Stretching zero-point energy of HSrF

Consider the 2 bonds of HSrF, leaving out all other motion: 1 is Sr–F (2.108 Å, a = 1.48 Å⁻¹); 2 is Sr–H (2.174 Å, a = 1.01 Å⁻¹). With Δrᵢ a bond's extension and aᵢ its Morse parameter, let xᵢ = aᵢΔrᵢ ∈ ℝ, pᵢ = −i∂/∂xᵢ and yᵢ = 1 − exp(−xᵢ). Wilson's kinetic matrix and B3LYP/def2-TZVPP force constants, rounded and without couplings under 0.4%, give symmetric matrices g and f. In cm⁻¹, H = p·gp + y·fy, with

p·gp = 2.36p₁² + 17.3p₂² − 0.34p₁p₂,
y·fy = 24400y₁² + 20600y₂² + 2900y₁y₂.

Bound its lowest eigenvalue E. All claims are about this model, not about experiment.

Bounds, including any figure marked "at least" or "at most", are rounded outwards (lower ones down, upper ones up); within lower bounds, ε and d·η/2 are rounded up, and the bonds' energies down, while the full N is shrunk slightly. The percentages below come from the printed numbers.

Uncoupled, each bond would be a Morse oscillator with energy √(gᵢᵢfᵢᵢ) − gᵢᵢ/4, in all 239.3767 + 592.6507 = 832.0274. Since |2gᵢⱼpᵢpⱼ| ≤ ε(gᵢᵢpᵢ² + gⱼⱼpⱼ²) for ε = |gᵢⱼ|/√(gᵢᵢgⱼⱼ), and likewise for f, paying for the cross terms leaves the shares (0.973, 0.973) of the gᵢᵢ and (0.935, 0.935) of the fᵢᵢ. So E ≥ 228.3 + 565.19 = 793.49, and with one quantum in bond 1 the next level is at least 1246.67.

Completing a square with any vector field F(x) gives p·gp ≥ div F − F·g⁻¹F. Take F = N(y − η) for a matrix N with diagonal d, so that div F = Σdᵢ(1 − yᵢ), and put η = f⁻¹d/2. What remains is a quadratic form, and

E ≥ tr N − d·η/2 whenever f − Nᵀg⁻¹N ⪰ 0.

For N = diag(232.5, 589.1) that matrix has the pivots 1480, 2.84, and E ≥ 821.6 − 4.59. The choice N = √(gf) makes the matrix vanish. Its trace is half the sum of the harmonic frequencies 478.9, 1193.5, which before their rounding is at least 836.2287. It has d = (239.46, 596.77) and η = (0.00406, 0.0142), whose unrounded values give d·η/2 ≤ 4.7232. A rounded version that passes the test exactly is N = [239.45, −0.1; 25.04, 596.76], which gives 831.487.

From above, take the product of exp(−bᵢ(1 − mᵢ)xᵢ + bᵢyᵢ), with b = (101.7, 34.51) and means ⟨y⟩ = m = (0.00407, 0.0142). Its energy is 413.790 (kinetic) + 413.698 (variances) + 4.726 (m·fm). Ritz's method multiplies it by polynomials in y. Each distance below is to the best opposite bound, 831.507456 or 831.507458, relative to the anharmonic correction 4.7232.

method | bound | distance | time
N diagonal | ≥ 817.01 | 307% | 20 ms
N full (4 entries) | ≥ 831.5055 | 0.041% | 4 ms
degree 0 (1 function) | ≤ 832.22 | 15% | 10 ms
degree 2 (6 functions) | ≤ 831.5149 | 0.16% | 10 ms
degree 4 (15 functions) | ≤ 831.507485 | 0.00061% | 10 ms
degree 6 (28 functions) | ≤ 831.507458 | 4.2×10⁻⁵% | 20 ms

Temple's inequality, with the variance 0.0005891 at degree 6 and the next level's bound 1246.67, gives E ≥ 831.507456. That beats the full N. So 831.507456 ≤ E ≤ 831.507458 for HSrF, and the uncoupled value is too high by at least 0.51.

Relative to the diagonal, bonds 1 and 2 are coupled by −0.027 in g and 0.065 in f, and their y's have correlation −0.041 in the Ritz state. Ignoring it costs at most 15 from below (N diagonal) and at most 0.72 from above (a product).

For other masses, recalculate the full N, and the Ritz value at degree 6 with b and m adapted to the new g. A deuteron on bond 2 makes g₂₂ = 8.78 and 661.8096 ≤ E ≤ 661.8117.

Gaps and ratios use the printed bounds unless stated. Intermediate decimals and uncertified values are each rounded from full precision. The final lower bound is from Temple's inequality. The rounded N that is printed proves less.